Lehmann's bounds on three ¹A₁ levels of LiH₂³⁺ (isosceles triangle with apex angle 120°, R = 1.25 bohr)

Two electrons move in the continuum around fixed nuclei: H(1) and H(2) are each a distance R from Li, at an angle of 120°, where R = 1.25. In atomic units Ĥ = h₁ + h₂ + 1/r₁₂, with h = −∇²/2 − 1/r_H(1) − 3/r_Li − 1/r_H(2). Energies omit the nuclear repulsion, 2·3/1.25 + 1/2.165 ≈ 5.262. The point group is C2v, with H(1) at (0, 1.08, −0.38), Li at (0, 0, 0.25) and H(2) at (0, −1.08, −0.38). In the sector ¹A₁ (totally symmetric), the levels are E₀ ≤ E₁ ≤ …, with each multiplet counted once. Enclose the lowest few together.

Energy bounds are rounded outwards (lower ones and ρ down, upper ones up), and certified gaps are rounded up. Heights above E₀ and their percentages come from the printed bounds.

The states of h below −0.6 are counted by the eigenvalues above 1 of its Birman–Schwinger kernel. Expanding that in 1950 Sturmians, with a bound on the rest, shows that eigenvalue number 31 is at most 0.936, so there are only 30: 13×a₁ + 7×b₂ + 7×b₁ + 3×a₂. Gaussian orbitals |i⟩ approximate those, and 6×a₁ + 3×b₂ + 3×b₁ + a₂ more allow for correlation. Bounds on their residuals prove h ≥ Σ eᵢ|i⟩⟨i| − 0.6(1 − P), where P projects on all 43. These are the main ones used below, with their radius about the centre of charge, their mean inverse distance from each kind of centre (which shows where they sit) and their e:

orbital | √⟨r²⟩ | ⟨1/r_H(1)⟩ | ⟨1/r_Li⟩ | e
1a₁ | 0.618 | 0.82 | 2.99 | −6.113
2a₁ | 1.39 | 0.92 | 1.01 | −2.726
3a₁ | 1.8 | 0.56 | 0.89 | −2.146
4a₁ | 2.2 | 0.62 | 0.55 | −1.487
5a₁ | 2.6 | 0.46 | 0.51 | −1.286
6a₁ | 2.9 | 0.42 | 0.48 | −1.240
7a₁ | 3.6 | 0.33 | 0.44 | −1.077

Without repulsion a configuration has its bare energy, the sum of its e. A state with an electron outside P is only known to lie above −6.113 − 0.6 = −6.713, a ceiling on every bound from these orbitals. Bazley's projection restores part of the repulsion: by Cauchy–Schwarz, 1/r₁₂ is at least the operator that is (Q r₁₂ Q)⁻¹ on a set Q of configurations and 0 elsewhere, so that replacement lowers every level.

Alone in Q, a configuration is lifted by 1/⟨r₁₂⟩, which is less than its true ⟨1/r₁₂⟩, while the others stay at their bare energies. The lowest few are:

sector | configuration | bare | ⟨r₁₂⟩ | bare + 1/⟨r₁₂⟩ | ⟨1/r₁₂⟩
¹A₁ | (1a₁)² | −6.113 − 6.113 = −12.226 | 0.7311 | −10.86 | 1.87
¹A₁ | 1a₁ 2a₁ | −6.113 − 2.726 = −8.839 | 1.421 | −8.14 | 0.980
¹A₁ | 1a₁ 3a₁ | −6.113 − 2.146 = −8.259 | 1.602 | −7.63 | 0.867
¹A₁ | 1a₁ 4a₁ | −6.113 − 1.487 = −7.600 | 2.154 | −7.14 | 0.554
¹A₁ | 1a₁ 5a₁ | −6.113 − 1.286 = −7.399 | 2.540 | −7.01 | 0.512
¹A₁ | 1a₁ 6a₁ | −6.113 − 1.240 = −7.353 | 2.802 | −7.00 | 0.468
¹A₁ | 1a₁ 7a₁ | −6.113 − 1.077 = −7.190 | 3.316 | −6.89 | 0.431

That projection supplies a ρ ≤ Eₙ. Take the lowest n Ritz functions ψ of K correlated Gaussians, with upper bounds λ and residuals r = (Ĥ − λ)ψ. If their matrix of (Ĥ − x)(Ĥ − ρ) has k negative eigenvalues, then at least k levels lie between x and ρ, so Eₙ₋ₖ > x. That is Lehmann's bound. Even with half its kinetic energy, h is certified to stay above −11.1. So with T the electrons' kinetic energy and any s > 0, Ĥ + c ≥ (T + s)/2 for c = 22.2 + s/2. Dividing the product by Ĥ + c gives a weighted bound, in which (ρ + c)μ takes the place of ‖r‖² when x is near λ, for a certified μ ≥ 2⟨r|(T + s)⁻¹|r⟩. For comparison, "one by one" estimates the gap from applying that to single functions from the top down, each taking as its ρ the better of the result for the level above and Bazley's bound on it.

¹A₁ has 19·20/2 (a₁⊗a₁) + 10·11/2 (b₂⊗b₂) + 10·11/2 (b₁⊗b₁) + 4·5/2 (a₂⊗a₂) = 310 configurations. With Q made from the lowest orbitals:

orbitals | size of Q | E₀ ≥ | E₁ ≥ | E₂ ≥ | E₃ ≥
1 | 1 | −10.859 | −8.839 | −8.259 | −7.600
2 | 2 | −10.854 | −8.839 | −8.259 | −7.600
3 | 4 | −10.820 | −8.259 | −8.095 | −7.600
4 | 5 | −10.817 | −8.259 | −8.094 | −7.600
6 | 12 | −10.793 | −8.091 | −7.605 | −7.399
9 | 20 | −10.790 | −8.079 | −7.602 | −7.353
13 | 34 | −10.782 | −8.065 | −7.600 | −7.190
30 | 153 | −10.769 | −8.056 | −7.573 | −7.123
36 | 218 | −10.726 | −8.029 | −7.552 | −7.111
43 | 310 | −10.621 | −7.980 | −7.517 | −7.105

Take n = 3, ρ = −7.105, s = 5 and c = 24.7. In brackets is each Ritz value's gap to its weighted lower bound, with both rounded outwards:

K | λ₀ | λ₁ | λ₂ | seconds
12 | −10.456 (1.493) | −7.860 (3.182) | −7.420 (2.932) | 0.6
24 | −10.501 (0.097) | −7.920 (1.219) | −7.472 (1.191) | 1.1
48 | −10.507 (0.022) | −7.935 (0.161) | −7.492 (0.264) | 2.6
96 | −10.5091 (0.0027) | −7.938 (0.020) | −7.494 (0.044) | 7.9
192 | −10.50932 (0.00032) | −7.9388 (0.0026) | −7.4950 (0.0064) | 28
384 | −10.509343 (0.000033) | −7.93885 (0.00033) | −7.49510 (0.00073) | 120

At K = 384, the certified gaps compare with the estimates from the matrix's diagonal alone:

level | ‖r‖²/(ρ − λ) | unweighted gap | μ(ρ + c)/(ρ − λ) | weighted gap | one by one
E₀ | 0.459/3.404343 ≈ 0.13 | 0.14 | 6.05×10⁻⁶·17.595/3.404343 ≈ 3.1×10⁻⁵ | 0.000033 | 3.9×10⁻⁵
E₁ | 0.449/0.83385 ≈ 0.54 | 0.74 | 1.49×10⁻⁵·17.595/0.83385 ≈ 0.00031 | 0.00033 | 0.00058
E₂ | 0.458/0.39010 ≈ 1.2 | 0.99 | 1.60×10⁻⁵·17.595/0.39010 ≈ 0.00072 | 0.00073 | 0.00072

level | leading configurations (uncertified) | best enclosure | height above E₀
E₀ | (1a₁)² 96% | [−10.509376, −10.509343] | —
E₁ | 1a₁ 2a₁ 92% | [−7.93918, −7.93885] | [2.570163, 2.570526] (±0.0071%)
E₂ | 1a₁ 3a₁ 90%, 1a₁ 7a₁ 7% | [−7.49583, −7.49510] | [3.013513, 3.014276] (±0.013%)